Consistent marginals for a spin-½ chain of period two with XIZ, XXX, YZY and XZ terms

Each cell n ∈ ℤ has two spins ½, with Pauli matrices (Xₙ, Yₙ, Zₙ) and (X′ₙ, Y′ₙ, Z′ₙ), and

H = Σₙ [X′ₙZ′ₙ₊₁ + X′ₙXₙ₊₁X′ₙ₊₁ + 0.75 Y′ₙZₙ₊₁Y′ₙ₊₁ + 0.25 X′ₙZₙ₊₁].

Bound the ground-state energy per cell, e, by requiring a cluster's density matrix to look translation invariant.

Gaps and percentages come from the printed, rounded numbers, unless stated otherwise.

On the consecutive sites 1′, 2, 2′, 3 (written 1′…3), sharing each term equally among its copies gives

K = X′₁Z′₂ + X′₁X₂X′₂ + (3/4) Y′₁Z₂Y′₂ + (1/8) (X′₁Z₂ + X′₂Z₃),

whose translates add up to H. The lowest of the 16 levels of K is −2.0885. The lowest is a root of 128λ⁴ − 664λ² + 461. So e ≥ −2.0885 (bounds are verified and rounded outwards). Averaged over translations, the true state has the same reduced density matrix (marginal) on sites 1′, 2 and on 2′, 3, and minimizing ⟨K⟩ under that condition raises the bound to −2.00001. To see what matters, each row below requires one more operator to have the same mean on all its copies in the cluster. Each was picked for its gain and simplicity, from up to 13 tried at that step.

operator | copies' means in the previous optimal density matrix | e ≥ | part of the full gain so far
Y′ₙYₙ₊₁ | 0.53, 0.00 | −2.0014 | 98%

The multipliers of these conditions add terms that cancel between translates. Rounded, they give the certificate

K′ = X′₁Z′₂ + X′₁X₂X′₂ + 0.75 Y′₁Z₂Y′₂ + 0.125 X′₁Z₂ + 0.125 X′₂Z₃ + 0.25 Y′₁Y₂ − 0.25 Y′₂Y₃.

The lowest of the 16 levels of K′ is −2.002901. The lowest is a root of 32λ⁴ − 170λ² + λ + 169. So e ≥ −2.00291. The last row's −2.0014 uses the multipliers before rounding, and the full −2.00001 uses all the conditions, in separate certificates.

On sites 1′…3′, equal shares give −1.666, and equal marginals on 1′, 2, 2′ and on 2′, 3, 3′ give −1.553.

operator | copies' means in the previous optimal density matrix | e ≥ | part of the full gain so far | lost if only this row is dropped (from unrounded values)
Y′ₙYₙ₊₁ | 0.78, 0.10 | −1.621 | 40% | 9%
X′ₙZ′ₙ₊₁ | −0.41, −0.64 | −1.606 | 53% | 0.2%
X′ₙZₙ₊₁ | −0.49, −0.30 | −1.601 | 58% | 41%
ZₙZ′ₙ | 0.20, 0.59 | −1.578 | 78% | 29%
X′ₙXₙ₊₁X′ₙ₊₁ | −0.68, −0.54 | −1.555 | 98% | 20%

Rounded, the multipliers of these conditions give

K″ = 0.52 X′₁Z′₂ + 0.48 X′₂Z′₃ + 0.19 X′₁X₂X′₂ + 0.81 X′₂X₃X′₃ + 0.375 Y′₁Z₂Y′₂ + 0.375 Y′₂Z₃Y′₃ − 0.03 X′₁Z₂ + 0.28 X′₂Z₃ + 0.05 Y′₁Y₂ − 0.05 Y′₂Y₃ − 0.09 Z₂Z′₂ + 0.09 Z₃Z′₃.

The lowest of the 32 levels of K″ is −1.5563. So e ≥ −1.557. The last row's −1.555 uses the multipliers before rounding, and the full −1.553 uses all the conditions, in separate certificates.

Matrix-product states of bond dimension χ give e ≤ −1.382 (χ = 2), −1.415 (χ = 4), −1.427 (χ = 8) and −1.428 (χ = 16 to 32). The best product state found has −1.238, so the correlation energy is about 0.190. The table's three lower bounds impose no condition, equal means for the terms of H, and equal marginals. The gap from the third to −1.428 is given relative to the correlation energy.

best cluster tried of each length | states | no condition | terms of H | marginals | gap | time
1′, 2, 2′ | 8 | −2.051 | −2.051 | −2.051 | 328% | 0.4 s
1′…3 | 16 | −2.0885 | −2.051 | −2.00001 | 301% | 0.02 s
1′…3′ | 32 | −1.666 | −1.593 | −1.553 | 66% | 0.02 s
1′…4 | 64 | −1.677 | −1.593 | −1.517 | 47% | 0.04 s
1′…4′ | 128 | −1.610 | −1.520 | −1.475 | 25% | 0.2 s
1…4′ | 256 | −1.610 | −1.520 | −1.451 | 12% | 3 s

Hence −1.451 ≤ e ≤ −1.428. The lower bound comes from the marginals on sites 1…4′, by a separate certificate that is not printed. On sites 1…4′, operators outside H close 75% of the gap left at −1.520.

uncertified mean | optimum on 4 spins | on 8 | trial state
X′ₙZ′ₙ₊₁ | −0.857 | −0.471 | −0.448
X′ₙXₙ₊₁X′ₙ₊₁ | −0.429 | −0.562 | −0.609
Y′ₙZₙ₊₁Y′ₙ₊₁ | −0.857 | −0.447 | −0.367
X′ₙZₙ₊₁ | −0.286 | −0.328 | −0.384
Y′ₙYₙ₊₁ | 0.286 | 0.263 | 0.301

The optimum has entropy under 0.01 bits on sites 1′…3 but 1.75 on 1′, 2, a drop that no translation-invariant state can have. On 1…4′ the drop is 0.21 bits.

With coefficient g on O = X′ₙZₙ₊₁, equal marginals within sites 1′…4′ and freshly optimized trial states with χ ≤ 16 give:

g | e ≥ | e ≤ | product state | gap | ⟨O⟩ at the optimum | in the trial state
0.125 | −1.442 | −1.383 | −1.215 | 35% | −0.224 | −0.331
0.25 | −1.475 | −1.428 | −1.238 | 25% | −0.298 | −0.385
0.375 | −1.516 | −1.479 | −1.275 | 18% | −0.362 | −0.432
0.5 | −1.565 | −1.536 | −1.324 | 14% | −0.420 | −0.476
0.75 | −1.683 | −1.665 | −1.453 | 8.5% | −0.521 | −0.554